Is there a gap in a qutrit chain with the moves 02 ↔ 22 and 12 ↔ 20 ↔ 21?

Each site of an infinite chain has the states |0⟩, |1⟩, |2⟩, and H = Σhᵢ, where hᵢ acts on 2 consecutive sites as P₁ + P₂ + 2P₃, with orthogonal projectors on
P₁: |02⟩ − 2|22⟩
P₂: |12⟩ − |20⟩ − |21⟩
P₃: |01⟩
Bound Δ, the infimum of the positive spectrum over all finite defects and domain walls between zero-energy states.

All bounds are rounded outwards (lower ones down, upper ones up).

Up to period 3, the repeating patterns on which no term acts are 0 and 1.

Upper bounds. H maps a finite defect in such patterns only to other shapes and positions of it, and any positive level among these is at least Δ (z is the Bloch phase per step, tried at ±1). A search of hundreds of defects for low levels gave these examples:
- …000 111… cannot move. On it H = 2.
- …111 20201 000… reaches more than 1000 shapes. Keeping 3, 10, 40, 200, 1000 of them, always adding the narrowest neighbour (widths up to 5, 5, 5, 6, 7), and minimizing ⟨H²⟩/⟨H⟩, which ignores zero modes, gives Δ ≤ 2.47, 0.308, 0.0761, 0.0263, 0.0136, the last at z = −1.

On 3 sites, h₁+h₂ splits the strings on which it acts into connected classes:
001 (and 3 more with this spectrum): 2
the 12 strings connected to 002: eigenvalues 0 (×2), 0.0181, 0.117, 0.458, 0.683, …
112 120 121 200 201 210 211: [[1,−1,−1,0,0,0,0], [−1,2,1,−1,0,−1,0], [−1,1,2,0,−1,0,−1], [0,−1,0,1,0,1,0], [0,0,−1,0,7,0,1], [0,−1,0,1,0,1,0], [0,0,−1,0,1,0,1]]/3, characteristic polynomial x³(27x⁴ − 135x³ + 219x² − 135x + 26), eigenvalues 0 (×3), 0.357, 0.791, 1.37, 2.48

Lower bounds. Let εₘ be the least nonzero level of m consecutive terms with open ends. Terms more than 1 apart commute, so their products are ≥ 0, and ‖h‖ ≤ 2. Squaring the block and adding its translates, as Knabe did, then gives Δ ≥ (mεₘ − 2)/(m − 1), which no length below makes positive. A semidefinite program also looks for a γ for which H² − γH splits into positive m-term pieces and positive distant products, so Δ ≥ γ.
m | largest matrix | εₘ ≥ | in the class of | unknowns in the program | γ | seconds
2 | 12 | 0.0180 | 002 | 3 | fails (≈ −0.96) | 0.02
3 | 50 | 0.000947 | 0002 | 69 | fails (≈ −0.16) | 0.05
4 | 180 | 0.000953 | 00002 | 1253 | fails (≈ −0.031) | 2

So Δ ≤ 0.0136, and none of these lower bounds is positive.